Two electrons in a plane and a fixed charge of −1 in a cavity of radius 20, odd under reflection: a lower bound from the local energy, built term by term

Electrons 1 and 2 move in the xy plane around a fixed centre of charge −1. Their distances from it are a and b, and from each other u, and ∇ acts on the coordinates of both. A hard wall confines them to a ≤ 20 and b ≤ 20. E is the lowest level with orbital angular momentum 0 whose spatial wave function is odd under y → −y. In atomic units
  H = −∇²/2 + V, with V = 1/a + 1/b + 1/u.
A large variational calculation gives E ≈ 0.254105 (computed). The task is to prove a lower bound without a basis set.

Use Hylleraas's coordinates s = a + b, t = a − b and u. Let p = ab, and let c = (a² + b² − u²)/(2ab) be the cosine of the angle at the centre. So V = 1/u + s/p, and the configurations are |t| ≤ u ≤ s, with a ≤ 20 and b ≤ 20. The Cartesian coordinates x₁, y₁, x₂, y₂ are measured from the centre. The lowest state is unique and has no nodes beyond those that its symmetry forces, so it is χ times a function of s, t and u that is even in t, where χ = x₁y₂ − y₁x₂. As ∇²χ = 0, ∇²(χf) = χΔf, where Δf = ∇²f + 2∇χ·∇f/χ. Then
  |∇s|² = 2, |∇t|² = 2, |∇u|² = 2, ∇s·∇t = 0, ∇s·∇u = s(1 − c)/u, ∇t·∇u = t(1 + c)/u, Δs = 3s/p, Δt = −3t/p, Δu = 6/u.

The local energy of φ = χ exp(−S) is
  W = Hφ/φ = V + ΔS/2 − |∇S|²/2.
For any state ψ of this form, integration by parts gives ⟨ψ|H − W|ψ⟩ = ∫|∇ψ − ψ∇φ/φ|²/2 ≥ 0, so E ≥ inf W (Barta's inequality). Here S must be finite inside the region. It may have cusps, but no kink across a surface, which would add a delta function to W. W is concave in the coefficients of S, so optimizing them is a convex problem with one constraint for each configuration, and only a few constraints are active. Adding a multiple of f to S changes W at the rate Δf/2 − ∇S·∇f. It can raise the best bound by at most its coefficient times the sum of these rates, weighted by the active constraints' Lagrange multipliers. Limits are for ε → 0⁺. Where W diverges, the constraint is that its leading coefficient is not negative, and the rates are those of that coefficient. The rates use the printed coefficients. Multipliers and optimized values are only computed. The multipliers add up to 1, apart from those where W diverges, and negligible ones are left out. “Proved” means that W ≥ the bound, with its denominators cleared, was verified rigorously for all configurations by Bernstein subdivision. Proved bounds are rounded down, and the gaps and their percentages come from the bounds and E as printed.

Start with S = αs + βu + γ(ln(400 − a²) + ln(400 − b²)), for which
  W = (3β + 1)/u − β² + (3α + 2)s/(2p) − 4γ/(400 − a²) − 2γa²/(400 − a²)² − 4γ/(400 − b²) − 2γb²/(400 − b²)² − (α − γa/(400 − a²) − γb/(400 − b²))² − (γb/(400 − b²) − γa/(400 − a²))² − βs(1 − c)(α − γa/(400 − a²) − γb/(400 − b²))/u − βt(1 + c)(γb/(400 − b²) − γa/(400 − a²))/u.
With γ = −1, β = −0.09 and α = 0.02, E ≥ 0.225 is proved, which leaves a gap of 0.029 to the computed E.
At the optimum, the active constraints are:
  (1) s = 29.5, t = 0, u = 25 (116° apart as seen from the centre): multiplier 1
  (2) s = 40 − ε, t = 0, u = ε (electrons 1 and 2 together, both at the wall): ε²W → −4γ² − 4γ, multiplier 0.0092
Constraint (1) lies on t = 0, where
  W = −β²(s² − u²)/s² + 2(3α + 2)/s + (3β + 1)/u − 32γ/(1600 − s²) − 16γs²/(1600 − s²)² − (α + βu/s − 4γs/(1600 − s²))².

Each new term comes from a scan of simple ones, with constants sized from the variational wave function. Every candidate in turn is added, with all the coefficients roughly optimized, and one is picked by how much of the gap it closes, with a penalty for a long Δf. The other candidates shown are sampled afterwards, favouring those that gain, but leaving out any that beat it or nearly tie. Pairs of the candidates shown are tried too, though some may be skipped. A pair is kept only if it looks clearly better than those tried that include the term picked and have no tiny coefficient. The search also tries dropping a term that it added earlier, or changing any constant in it. These tries are reported only when they are adopted.

Round 1. About 100 candidates are tried for a term δf, including these:
  f = u³, Δf = 30u.
  f = t²/(2000 + s²), Δf = 4/(2000 + s²) − 6t²/(p(2000 + s²)) − 4t²/(2000 + s²)² − 6s²t²/(p(2000 + s²)²) + 16s²t²/(2000 + s²)³.
  f = t²/(2000 + u²), Δf = 4/(2000 + u²) − 6t²/(p(2000 + u²)) − 8t²(3 + c)/(2000 + u²)² + 16t²u²/(2000 + u²)³.
  f = ln(300 + s²), Δf = 4/(300 + s²) + 6s²/(p(300 + s²)) − 8s²/(300 + s²)².
  f = a² + b², Δf = 16.
Two more from the sample are left out, because their weighted sums of rates are unreliable.
With all the coefficients optimized again:
  f | rates at (1), (2) | weighted sum | best δ | bound
  u³ | 140, 0 | 140 | 0.000036 | 0.2289
  t²/(2000 + s²) | 0.00070, 0 | 0.0007 | 18 | 0.2377
  t²/(2000 + u²) | 0.00076, 0 | 0.00076 | 18 | 0.2382
  ln(300 + s²) | −0.0012, 0 | −0.0012 | −13 | 0.2351
  a² + b² | 1.8, 0 | 1.8 | 0.012 | 0.2469
Keep a² + b², so that S = αs + βu + γ(ln(400 − a²) + ln(400 − b²)) + δ(a² + b²).
With δ = 0.0123, γ = −0.98, β = −0.06 and α = −0.36, E ≥ 0.2468 is proved, which leaves a gap of 0.0073.
At the optimum, the active constraints are:
  (1) s = 26.3, t = 2.9, u = 26.3 (in line on opposite sides of the centre): multiplier 0.85
  (2) s = 36.6, t = 0, u = 19.1 (63° apart as seen from the centre): multiplier 0.15

Round 2. About 90 candidates are tried for a term ηf, including these:
  f = u/(30 + s)², Δf = 6/(u(30 + s)²) − 4s(1 − c)/(u(30 + s)³) − 6su/(p(30 + s)³) + 12u/(30 + s)⁴.
  f = u², Δf = 16.
  f = ln(2000 + s²), Δf = 4/(2000 + s²) + 6s²/(p(2000 + s²)) − 8s²/(2000 + s²)².
  f = u²/(10 + s)³, Δf = 16/(10 + s)³ − 12s(1 − c)/(10 + s)⁴ − 9su²/(p(10 + s)⁴) + 24u²/(10 + s)⁵.
  f = u³/s², Δf = 6u(3 + 2c)/s² + 12u³/s⁴ − 6u³/(s²p).
  f = u³/(10 + s)³, Δf = 30u/(10 + s)³ − 18su(1 − c)/(10 + s)⁴ − 9su³/(p(10 + s)⁴) + 24u³/(10 + s)⁵.
  f = u²/(20 + u), Δf = 16/(20 + u) − 14u/(20 + u)² + 4u²/(20 + u)³.
With all the coefficients optimized again:
  f | rates at (1), (2) | weighted sum | best η | bound
  u/(30 + s)² | −0.000040, 0.000047 | −0.000027 | −220 | 0.2504
  u² | 5.5, −13 | 2.7 | 0.0012 | 0.2487
  ln(2000 + s²) | 0.00395, −0.0230 | −0.000093 | no gain (meaning under about 1% of what is left to gain)
  u²/(10 + s)³ | −0.00015, 0.00011 | −0.00011 | −52 | 0.2509
  u³/s² | −0.17, 0.042 | −0.14 | −0.027 | 0.2487
  u³/(10 + s)³ | −0.0033, 0.0012 | −0.0026 | −1.5 | 0.2488
  u²/(20 + u) | 0.062, −0.28 | 0.011 | 0.20 | 0.2489
Keep u²/(10 + s)³, so that S = αs + βu + γ(ln(400 − a²) + ln(400 − b²)) + δ(a² + b²) + ηu²/(10 + s)³.
With η = −50, δ = 0.013, γ = −0.999, β = −0.04 and α = −0.411, E ≥ 0.2508 is proved, which leaves a gap of 0.0033.
At the optimum, the active constraints are:
  (1) s = 32.8, t = 0, u = 27.1 (111° apart as seen from the centre): multiplier 0.61997
  (2) s = 21.5, t = 0, u = 18.9 (123° apart as seen from the centre): multiplier 0.38
  (3) s = 39.93, t = 0, u = 4 (11° apart as seen from the centre): multiplier 0.00003

Round 3. About 90 candidates are tried for a term ζf, including these:
  f = u³/(10 + s)³.
  f = 1/(20 + s + u), Δf = −6/(u(20 + s + u)²) − 3s/(p(20 + s + u)²) + 8/(20 + s + u)³ + 4s(1 − c)/(u(20 + s + u)³).
  f = u²/(1000 + s²), Δf = 16/(1000 + s²) − 8s²(1 − c)/(1000 + s²)² − 4u²/(1000 + s²)² − 6s²u²/(p(1000 + s²)²) + 16s²u²/(1000 + s²)³.
  f = st²/(s² + t²), Δf = 4s(s⁴ − 13s²t² + 6t⁴)/((s² + t²)²(s² − t²)).
With all the coefficients optimized again:
  f | rates at (1), (2), (3) | weighted sum | best ζ | bound
  u³/(10 + s)³ | −0.00090, 0.0035, 0.000065 | 0.00077 | 1.3 | 0.2516
  1/(20 + s + u) | 0.000096, −0.00019, 0.015 | −0.000012 | −22 | 0.2511
  u²/(1000 + s²) | −0.0029, 0.0062, −0.0035 | 0.00056 | 1.7 | 0.2515
  st²/(s² + t²) | 0.061, 0.093, 0.050 | 0.073 | 0.0060 | 0.2512
Keep u³/(10 + s)³, so that S = αs + βu + γ(ln(400 − a²) + ln(400 − b²)) + δ(a² + b²) + ηu²/(10 + s)³ + ζu³/(10 + s)³.
With ζ = 1.4, η = −83, δ = 0.0131, γ = −0.997, β = −0.07 and α = −0.401, E ≥ 0.2515 is proved, which leaves a gap of 0.0026.
At the optimum, the active constraints are:
  (1) s = 31.9, t = 0, u = 25.7 (107° apart as seen from the centre): multiplier 0.529
  (2) s = 27.6, t = 6.1, u = 27.6 (in line on opposite sides of the centre): multiplier 0.27
  (3) s = 20.5, t = 0, u = 16.1 (104° apart as seen from the centre): multiplier 0.2
  (4) s = 39.55, t = 0, u = 7 (20° apart as seen from the centre): multiplier 0.001

Round 4. About 60 candidates are tried for a term κf, including these:
  f = t²/(10 + s)², Δf = 4/(10 + s)² − 6t²/(p(10 + s)²) − 6st²/(p(10 + s)³) + 12t²/(10 + s)⁴.
  f = t²/(100 + s)², Δf = 4/(100 + s)² − 6t²/(p(100 + s)²) − 6st²/(p(100 + s)³) + 12t²/(100 + s)⁴.
  f = t²/(200 + u²), Δf = 4/(200 + u²) − 6t²/(p(200 + u²)) − 8t²(3 + c)/(200 + u²)² + 16t²u²/(200 + u²)³.
  f = ln(5 + s − u), Δf = −6/(u(5 + s − u)) + 3s/(p(5 + s − u)) − 4/(5 + s − u)² + 2s(1 − c)/(u(5 + s − u)²).
  f = u²/(100 + s), Δf = 16/(100 + s) − 4s(1 − c)/(100 + s)² − 3su²/(p(100 + s)²) + 4u²/(100 + s)³.
  f = s²/(100 + s), Δf = 4/(100 + s) + 6s²/(p(100 + s)) − 8s/(100 + s)² − 3s³/(p(100 + s)²) + 4s²/(100 + s)³.
  f = a⁴ + b⁴, Δf = 24a² + 24b².
With all the coefficients optimized again:
  f | rates at (1), (2), (3), (4) | weighted sum | best κ | bound
  t²/(10 + s)² | 0.0011, −0.0022, 0.0021, 0.00081 | 0.00041 | 0.25 | 0.25169
  t²/(100 + s)² | 0.00011, −0.00020, 0.00014, 0.00010 | 0.000032 | 3.0 | 0.25168
  t²/(200 + u²) | 0.0023, −0.0029, 0.0044, 0.0080 | 0.0013 | 0.24 | 0.25183
  ln(5 + s − u) | −0.0091, 0.024, 0.0011, −0.21 | 0.0017 | 0.11 | 0.25174
  u²/(100 + s) | −0.0324, −0.0294, 0.125, −0.0656 | −0.00014 | no gain
  s²/(100 + s) | −0.075, 0.022, 0.17, −4.3 | −0.0040 | −0.047 | 0.25170
  a⁴ + b⁴ | −150, −210, 3400, −270000 | 270 | 0.00000070 | 0.25173
Keep t²/(200 + u²), so that S = αs + βu + γ(ln(400 − a²) + ln(400 − b²)) + δ(a² + b²) + ηu²/(10 + s)³ + ζu³/(10 + s)³ + κt²/(200 + u²).
With κ = 0.3, ζ = 1.5, η = −96, δ = 0.0129, γ = −0.999, β = −0.0697 and α = −0.3979, E ≥ 0.2517 is proved, which leaves a gap of 0.0024.
At the optimum, the active constraints are:
  (1) s = 31.4, t = 0, u = 24.8 (104° apart as seen from the centre): multiplier 0.4797
  (2) s = 27.2, t = 7.4, u = 27.2 (in line on opposite sides of the centre): multiplier 0.21
  (3) s = 27.2, t = 5.6, u = 23.9 (122° apart as seen from the centre): multiplier 0.2
  (4) s = 20, t = 0, u = 15 (97° apart as seen from the centre): multiplier 0.11
  (5) s = 39.78, t = 0, u = 5 (14° apart as seen from the centre): multiplier 0.0003

Round 5. About 40 candidates are tried for a term νf, including these:
  f = t², Δf = 4 − 6t²/p.
  f = t²u/(10 + s)², Δf = 2t²(5 + 2c)/(u(10 + s)²) + 4u/(10 + s)² − 6t²u/(p(10 + s)²) + 4st²(c − 1)/(u(10 + s)³) − 6st²u/(p(10 + s)³) + 12t²u/(10 + s)⁴.
  f = ln(2000 + u²), Δf = 16/(2000 + u²) − 8u²/(2000 + u²)².
  f = t²/(20 + u), Δf = 4/(20 + u) − 6t²/(p(20 + u)) − 2t²(5 + 2c)/(u(20 + u)²) + 4t²/(20 + u)³.
  f = t²/(10 + s)³, Δf = 4/(10 + s)³ − 6t²/(p(10 + s)³) − 9st²/(p(10 + s)⁴) + 24t²/(10 + s)⁵.
With all the coefficients optimized again:
  f | rates at (1), (2), (3), (4), (5) | weighted sum | best ν | bound
  t² | 2, −6.0, −2.1, 2, 2 | −0.5 | −0.00053 | 0.25201
  t²u/(10 + s)² | 0.029, −0.12, −0.036, 0.033, 0.0040 | −0.015 | −0.024 | 0.25207
  ln(2000 + u²) | −0.0010, −0.0020, 0.0010, 0.0074, −0.0067 | 0.00011 | 4.9 | 0.25227
  t²/(20 + u) | 0.0446, −0.124, −0.0473, 0.0571, 0.08 | −0.0078 | −0.038 | 0.25203
  t²/(10 + s)³ | 0.000028, −0.00011, −0.000039, 0.000074, 0.000016 | −0.0000093 | −47 | 0.25203
Keep ln(2000 + u²), so that S = αs + βu + γ(ln(400 − a²) + ln(400 − b²)) + δ(a² + b²) + ηu²/(10 + s)³ + ζu³/(10 + s)³ + κt²/(200 + u²) + ν ln(2000 + u²).
With ν = 5, κ = 0.8, ζ = 0.6, η = −42, δ = 0.0116, γ = −0.996, β = −0.184 and α = −0.334, E ≥ 0.25223 is proved, which leaves a gap of 0.0019.
At the optimum, the active constraints are:
  (1) s = 31.6, t = 0, u = 27.1 (118° apart as seen from the centre): multiplier 0.507
  (2) s = 26, t = 6.4, u = 22.8 (121° apart as seen from the centre): multiplier 0.3
  (3) s = 20, t = 0, u = 14 (89° apart as seen from the centre): multiplier 0.09
  (4) s = 26.3, t = 7.2, u = 26.3 (in line on opposite sides of the centre): multiplier 0.07
  (5) s = 31.5, t = 0, u = 31.5 (in line on opposite sides of the centre): multiplier 0.03
  (6) s = 39.4, t = 0, u = 4 (12° apart as seen from the centre): multiplier 0.003

Round 6. About 15 candidates are tried for a term τf, including these:
  f = t²/(10 + s)².
  f = a⁴ + b⁴.
  f = st², Δf = 4s − 3st²/p.
  f = t²u/(10 + s)².
  f = ln(5 + s − u).
With all the coefficients optimized again:
  f | rates at (1), (2), (3), (4), (5), (6) | weighted sum | best τ | bound
  t²/(10 + s)² | 0.0012, −0.0025, 0.0022, −0.0038, 0.0012, 0.00082 | −0.00017 | −0.62 | 0.25231
  a⁴ + b⁴ | 420, 1200, 3300, −100, 630, −200000 | 280 | 0.0000023 | 0.25261
  st² | 63, −72, 40, −120, 63, 79 | 7.7 | 0.000023 | 0.25236
  t²u/(10 + s)² | 0.031, −0.055, 0.031, −0.10, 0.037, 0.0033 | −0.0039 | no gain
  ln(5 + s − u) | −0.0056, 0.0038, −0.0048, 0.027, 0.019, −0.18 | −0.00021 | no gain
Keep a⁴ + b⁴, so that S = αs + βu + γ(ln(400 − a²) + ln(400 − b²)) + δ(a² + b²) + ηu²/(10 + s)³ + ζu³/(10 + s)³ + κt²/(200 + u²) + ν ln(2000 + u²) + τ(a⁴ + b⁴).
With τ = 0.000002, ν = 7, κ = 1.05, ζ = −0.3, η = −20, δ = 0.0088, γ = −0.99, β = −0.21 and α = −0.277, E ≥ 0.25256 is proved, which leaves a gap of 0.0015.

So far, S = −0.277s − 0.21u − 0.99(ln(400 − a²) + ln(400 − b²)) + 0.0088(a² + b²) − 20u²/(10 + s)³ − 0.3u³/(10 + s)³ + 1.05t²/(200 + u²) + 7 ln(2000 + u²) + 0.000002(a⁴ + b⁴)
gives E ≥ 0.25256. The gap is 5.3% of the first one. Optimized, all the terms give 0.25261, and leaving out one that was added earlier would give:
  without a² + b²: 0.2512
  without u²/(10 + s)³: 0.25258
  without u³/(10 + s)³: 0.25259
  without t²/(200 + u²): 0.2517
  without ln(2000 + u²): 0.2520

The search went further. Those steps are left out, as each gained little or was not proved, but they did lead to a better bound. The best one proved is E ≥ 0.25273, which leaves a gap of 0.0014, and comes from
  S = −0.2249s − 0.237u − 0.99(ln(400 − a²) + ln(400 − b²)) + 0.0069(a² + b²) − 0.2u³/(10 + s)³ + 1.5t²/(200 + u²) + 7 ln(2000 + u²) + 0.0000026(a⁴ + b⁴) + 0.000009s²u.